Uncertainty principles compared for a Coulomb-plus-quadratic potential on the half-line

(a) A particle on the half-line x > 0, with ψ(0) = 0, has H = −d²/dx² + V with V = x²/2 − 2/x (ħ²/2m = 1). E₀ is its lowest energy. Find which inequalities for the kinetic energy T bound E₀, and how well.
(b) As in (a), with V = 2x² − 2/x.

Bounds are rounded outwards (lower ones down, upper ones up). Gaps and percentages come from the rounded numbers as printed.

(a) Writing ψ = xf(x) makes f a radial function in 3 dimensions, with ∇²f = f″ + 2f′/x and weight x².

The radial field x^q has divergence (q + 2)x^(q − 1), so Cauchy–Schwarz gives 4T⟨x^(2q)⟩ ≥ (q + 2)²⟨x^(q − 1)⟩². The power means ⟨x^k⟩^(1/k) grow with k.

Hardy, q = −1. T ≥ (1/4)⟨1/x²⟩, so H ≥ U = x²/2 − 2/x + 1/(4x²), and
  x²(U + 159/40) = x⁴/2 + 159x²/40 − 2x + 1/4 = (x − 1/4)²(x²/2 + x/4 + 123/32) + (9/40)(x − 5/24)² ≥ 0
gives E₀ ≥ −159/40 = −3.975.

Coulomb, q = 0. With s = 1/⟨1/x⟩, T ≥ 1/s², while ⟨x²⟩ ≥ s² and ⟨1/x⟩ = 1/s. So ⟨H⟩ ≥ F = s²/2 − 2/s + 1/s², and
  s²(F + 5/8) = s⁴/2 + 5s²/8 − 2s + 1 = (1/2)(s² − 5/8)² + (5/4)(s − 4/5)² + 3/640 ≥ 0
gives E₀ ≥ −5/8 = −0.625.

Heisenberg, q = 1. With s = √⟨x²⟩, T ≥ 9/(4s²). But ⟨1/x⟩ ≥ 1/s points the wrong way for −2/x, so the minimum of s²/2 − 2/s + 9/(4s²), about 0.6158, is not shown to be a bound. Numerically it lies above E₀.

Sharing T. A share α holds off the attraction, as αT − 2⟨1/x⟩ ≥ −1/α by q = 0, and the rest uses q = 1, with s = √⟨x²⟩ and T ≥ 9/(4s²). The best share is near 0.71. For α = 2/3 the rest is at least F = s²/2 + 3/(4s²), and
  s²(F − 61/50) = s⁴/2 − 61s²/50 + 3/4 = (1/2)(s² − 61/50)² + 29/5000 ≥ 0
gives E₀ ≥ −3/2 + 61/50 = −7/25 = −0.28.

Upper bound. The mean energy of any trial state is at least E₀. The state f = e^(−ax) has ⟨xⁿ⁺¹⟩/⟨xⁿ⟩ = (n + 3)/(2a), and kinetic energy a². So ⟨H⟩ = a² + 3/(2a²) − 2a, which has a minimum near a = 1.47, and a = 3/2 gives E₀ ≤ 9/4 + 2/3 − 3 = −1/12 < −0.083.

A more flexible state does better. Take f = (1 + 3x/2)φ with φ = e^(−2x), so that f′/φ = −3x − 1/2. Averaging over the normalized φ², ⟨xⁿ⁺¹⟩/⟨xⁿ⟩ = (n + 3)/4, so ⟨1/x⟩ = 2, ⟨x⟩ = 3/4, ⟨x²⟩ = 3/4, ⟨x³⟩ = 15/16 and ⟨x⁴⟩ = 45/32. Then
  norm = ⟨9x²/4 + 3x + 1⟩ = 27/16 + 9/4 + 1 = 79/16
  kinetic = ⟨9x² + 3x + 1/4⟩ = 27/4 + 9/4 + 1/4 = 37/4
  potential = ⟨9x⁴/8 + 3x³/2 + x²/2 − 9x/2 − 6 − 2/x⟩ = 405/256 + 45/32 + 3/8 − 27/8 − 6 − 4 = −2563/256
and E₀ ≤ (37/4 − 2563/256)/(79/16) = −195/1264 < −0.154.

So −0.280 ≤ E₀ ≤ −0.154, a gap of 6.3% of the kinetic energy (2.01). Numerically (uncertified) E₀ ≈ −0.1756. On the same scale the lower bounds −3.975, −0.625 and −0.280 miss it by 189%, 22% and 5.2%, and the upper bounds −0.083 and −0.154 by 4.6% and 1.1%.

(b) Hardy, q = −1. T ≥ (1/4)⟨1/x²⟩, so H ≥ U = 2x² − 2/x + 1/(4x²), and
  x²(U + 97/25) = 2x⁴ + 97x²/25 − 2x + 1/4 = 2(x² − 1/16)² + (128/31)(x − 31/128)² + 3x²/3100 ≥ 0
gives E₀ ≥ −97/25 = −3.88.

Coulomb, q = 0. With s = 1/⟨1/x⟩, T ≥ 1/s², while ⟨x²⟩ ≥ s² and ⟨1/x⟩ = 1/s. So ⟨H⟩ ≥ F = 2s² − 2/s + 1/s², and
  s²(F − 1/8) = 2s⁴ − s²/8 − 2s + 1 = (s − 5/8)²(2s² + 5s/2 + 19/32) + (13/8)(s − 11/16)² ≥ 0
gives E₀ ≥ 1/8 = 0.125.

Heisenberg, q = 1. With s = √⟨x²⟩, T ≥ 9/(4s²). But ⟨1/x⟩ ≥ 1/s points the wrong way for −2/x, so the minimum of 2s² − 2/s + 9/(4s²), about 2.175, is not shown to be a bound. Numerically it lies above E₀.

Sharing T. A share α holds off the attraction, as αT − 2⟨1/x⟩ ≥ −1/α by q = 0, and the rest uses q = 1, with s = √⟨x²⟩ and T ≥ 9/(4s²). The best share is near 0.56. For α = 3/5 the rest is at least F = 2s² + 9/(10s²), and
  s²(F − 8/3) = 2s⁴ − 8s²/3 + 9/10 = 2(s² − 2/3)² + 1/90 ≥ 0
gives E₀ ≥ −5/3 + 8/3 = 1.

Upper bound. The state f = e^(−a²x²/2) has ⟨xⁿ⁺²⟩/⟨xⁿ⟩ = (n + 3)/(2a²) and ⟨x⟩ = 2/(√π·a), and kinetic energy 3a²/2. So ⟨H⟩ = 3a²/2 + 3/a² − 4a/√π, which has a minimum near a = 1.43, and a = 3/2 gives E₀ ≤ 27/8 + 4/3 − 6/√π = 113/24 − 6/√π < 1.324.

A more flexible state does better. Take f = (1 + 8x/3)φ with φ = e^(−8x/3), so that f′/φ = −64x/9. Averaging over the normalized φ², ⟨xⁿ⁺¹⟩/⟨xⁿ⟩ = 3(n + 3)/16, so ⟨1/x⟩ = 8/3, ⟨x⟩ = 9/16, ⟨x²⟩ = 27/64, ⟨x³⟩ = 405/1024 and ⟨x⁴⟩ = 3645/8192. Then
  norm = ⟨64x²/9 + 16x/3 + 1⟩ = 3 + 3 + 1 = 7
  kinetic = ⟨4096x²/81⟩ = 64/3
  potential = ⟨128x⁴/9 + 32x³/3 + 2x² − 128x/9 − 32/3 − 2/x⟩ = 405/64 + 135/32 + 27/32 − 8 − 32/3 − 16/3 = −807/64
and E₀ ≤ (64/3 − 807/64)/7 = 1675/1344 < 1.247.

So 1.000 ≤ E₀ ≤ 1.247, a gap of 7.7% of the kinetic energy (3.21). Numerically (uncertified) E₀ ≈ 1.1875. On the same scale the lower bounds −3.880, 0.125 and 1.000 miss it by 158%, 33% and 5.8%, and the upper bounds 1.324 and 1.247 by 4.3% and 1.9%.